LiHe⁴⁺ at a bond length of 3, 2pσ state: a lower bound for an excited state, by cutting at its nodes

An electron moves around two fixed nuclei on the z axis: A, of charge 3, at z = −1.5, and B, of charge 2, at z = 1.5. Its distances are a from A and b from B. In atomic units, without the constant Coulomb energy between A and B,
  H = −∇²/2 + V, with V = −3/a − 2/b.
Use the prolate spheroidal coordinates λ = (a + b)/3 and μ = (a − b)/3, and let p = λ² − μ², so that λ ≥ 1, −1 ≤ μ ≤ 1 and V = 2μ/(3p) − 10λ/(3p). The eigenfunctions with angular momentum 0 about the axis can be taken to be a function of λ times a function of μ. E is the energy of the one with no nodes in λ and one node in μ, named here by its united-atom limit. Numerically, E ≈ −3.01885 (computed). The task is to prove E ≥ −3.022 without a basis set.

On functions of λ and μ, 4.5p(H + 3.022) acts as the sum of
  L = −(λ² − 1)∂²/∂λ² − 2λ∂/∂λ + 13.599λ² − 15λ and
  M = −(1 − μ²)∂²/∂μ² + 2μ∂/∂μ + 3μ − 13.599μ².
Let F be L's eigenvalue with no nodes, and G be M's with one node. If −3.022 is replaced by a higher energy, F + G falls, because p > 0, and it vanishes at E. So the claim is that F + G ≥ 0. Numerically F ≈ 4.86814 and G ≈ −4.85869, so the two lower bounds can afford to lose 0.00945 between them.

To bound an eigenvalue with n nodes, cut the range at any n points. Vanishing there is n conditions, so by the min–max principle the eigenvalue is at least the lowest of the pieces' own lowest eigenvalues, for functions that vanish at the cuts. Nothing is lost if the cuts are at the true nodes. By Barta's inequality, a piece's lowest eigenvalue is at least the infimum of w = Lφ/φ, or Mφ/φ, for any smooth φ that is positive inside it. Take φ to be exp(−S) times a factor that vanishes at the cuts, with separate coefficients in S on each piece. Each round works on one variable, and first tries moving its cuts, if any are free to move. If there are none, or that wins back too little of the loss, it adds a term instead. The terms to try are drawn at random from a short list, with some constants sized from the computed mean of λ. They are judged by the total over the pieces, since moving the cuts can share out a gain. Optimized values are only computed. The losses come from the printed numbers, as does the final percentage, which is rounded up.

λ needs no cut.
On λ ≥ 1, with φ = exp(−αλ),
  w = −α²(λ² − 1) + (2α − 15)λ + 13.599λ².
The best choice is α ≈ 3.14, for which inf w ≈ 4.776.

First cut μ at the node of the united atom's spherical harmonic, μ = 0.
On −1 ≤ μ ≤ 0, with φ = −μ exp(−αμ),
  w = 2α(1 − μ²)/μ + 2 − α²(1 − μ²) + (3 − 2α)μ − 13.599μ².
The best choice is α ≈ 0.000, for which inf w ≈ −14.6.
On 0 ≤ μ ≤ 1, with φ = μ exp(−αμ),
  w = 2α(1 − μ²)/μ + 2 − α²(1 − μ²) + (3 − 2α)μ − 13.599μ².
The best choice is α ≈ 0.000, for which inf w ≈ −8.6.

Round 1. The bounds lose 0.092 on F and 9.7 on G, so work on G. The lowest piece is −1 ≤ μ ≤ 0. A piece's level rises as it shrinks, so adjust the cut numerically, towards equal bounds. Rounded, the new cut is at μ = −0.5, and inf w on the pieces is −11.3 and −10.6.

Round 2. The bounds lose 0.092 on F and 6.4 on G, so work on G. An attempt to move the cut gains little. The piece whose bound is furthest below its own computed level is −0.5 ≤ μ ≤ 1, where the best S is about 0.67μ, for which w is 0.0, 2.1, 1.1, −2.3 and −8.1 at μ = −0.4, −0.1, 0.3, 0.6 and 0.9. Try another term in S:
  term | inf w on each piece
  μ⁶ | −9.3, −7.4
  μ² | −8.8, −5.1
  ln(2 + μ) | −9.0, −4.9
  μ³ | −8.9, −6.7
Keep ln(2 + μ), whose unrounded total is as high as any, so that S = αμ + β ln(2 + μ).

Round 3. The bounds lose 0.092 on F and 4.1 on G, so work on G. The lowest piece is −1 ≤ μ ≤ −0.5. A piece's level rises as it shrinks, so adjust the cut numerically, towards equal bounds. Rounded, the new cut is at μ = −0.734, and inf w on the pieces is −4.945 and −4.960.

Round 4. The bounds lose 0.092 on F and 0.10 on G, so work on G. An attempt to move the cut gains little. The piece whose bound is furthest below its own computed level is −0.734 ≤ μ ≤ 1, where the best S is about −5.89μ + 10.8 ln(2 + μ), for which w is −1.69, −4.88, −4.20, −4.57 and −4.95 at μ = −0.6, −0.3, 0.1, 0.5 and 0.9. Try another term in S:
  term | inf w on each piece
  μ⁴ | −4.8812, −4.8875
  1/(2 − μ) | −4.8748, −4.8953
  μ² | −4.8774, −4.8782
  μ⁶ | −4.8793, −4.9055
Keep μ², which has the highest total, so that S = αμ + β ln(2 + μ) + γμ².

Round 5. The bounds lose 0.092 on F and 0.020 on G, so work on F. The best S is about 3.14λ, for which w is 4.845, 4.780, 5.299, 10.379 and 36.312 at λ = 1.03, 1.2, 1.54, 2.39 and 4.07. Try another term in S:
  term | inf w
  1/λ | 4.85089
  1/(2 + λ) | 4.86782
  1/(1 + λ) | 4.86327
  λ² | not tried, as it would send w to −∞ for large λ
Keep 1/(2 + λ), so that S = αλ + β/(2 + λ).

Round 6. The bounds lose 0.00032 on F and 0.020 on G, so work on G. An attempt to move the cut gains little. The piece whose bound is furthest below its own computed level is −0.734 ≤ μ ≤ 1, where the best S is about −9.936μ + 19.057 ln(2 + μ) + 0.65μ², for which w is 4.730, −4.798, −4.706, −4.834 and −4.872 at μ = −0.6, −0.3, 0.1, 0.5 and 0.9. Try another term in S:
  term | inf w on each piece
  ln(1 + μ²) | −4.8746, −4.8669
  ln(2 − μ) | −4.8746, −4.8759
  μ⁴ | −4.8747, −4.8780
  μ⁶ | −4.8748, −4.8741
  1/(2 − μ) | −4.8746, −4.8751
Keep ln(1 + μ²), which has the highest total, so that S = αμ + β ln(2 + μ) + γμ² + δ ln(1 + μ²).

Round 7. The bounds lose 0.00032 on F and 0.016 on G, so work on G. The lowest piece is −1 ≤ μ ≤ −0.734. A piece's level rises as it shrinks, so adjust the cut numerically, towards equal bounds. Rounded, the new cut is at μ = −0.7342, and inf w on the pieces is −4.8676 and −4.8669.

Round 8. The bounds lose 0.00032 on F and 0.0089 on G, so work on G. An attempt to move the cut gains little. The piece whose bound is furthest below its own computed level is −0.7342 ≤ μ ≤ 1, where the best S is about −4.67777μ + 8.2811 ln(2 + μ) + 0.044μ² − 0.46 ln(1 + μ²), for which w is −3.0302, −4.8214, −4.6874, −4.8526 and −4.8651 at μ = −0.6, −0.3, 0.1, 0.5 and 0.9. Try another term in S:
  term | inf w on each piece
  μ⁴ | −4.8676, −4.8634
  ln(2 − μ) | −4.8676, −4.8639
  1/(2 − μ) | −4.8676, −4.8641
  μ³ | −4.8676, −4.8635
Keep μ⁴, which has the highest total, so that S = αμ + β ln(2 + μ) + γμ² + δ ln(1 + μ²) + ημ⁴.

Round 9. The bounds lose 0.00032 on F and 0.0089 on G, so work on G. The lowest piece is −1 ≤ μ ≤ −0.7342. A piece's level rises as it shrinks, so adjust the cut numerically, towards equal bounds. Rounded, the new cut is at μ = −0.73432, and inf w on the pieces is −4.8634 and −4.8634.

The bounds are now about 4.86782 and −4.86344, whose sum is safely positive. So it is enough to prove F ≥ 4.866 and G ≥ −4.866. On each piece, try subsets of the terms, and keep the fewest that leave room for rounding. Round their coefficients one at a time, optimizing the rest again. With these rounded coefficients, each piece's inequality is one for a polynomial on an interval, and is proved by Bernstein subdivision:
  λ ≥ 1: φ = exp(−S) with S = 3.573λ + 3.95/(2 + λ) gives w ≥ 4.866
  −1 ≤ μ ≤ −0.73432: φ = (−0.73432 − μ) exp(−S) with S = −1.488μ − 0.796μ² − 2 ln(1 + μ²) gives w ≥ −4.866
  −0.73432 ≤ μ ≤ 1: φ = (0.73432 + μ) exp(−S) with S = −4.891μ + 8.7 ln(2 + μ) + 0.12μ² − 0.5 ln(1 + μ²) − 0.01μ⁴ gives w ≥ −4.866
Hence F + G ≥ 0, and E ≥ −3.022, which is within 0.11% of the computed E.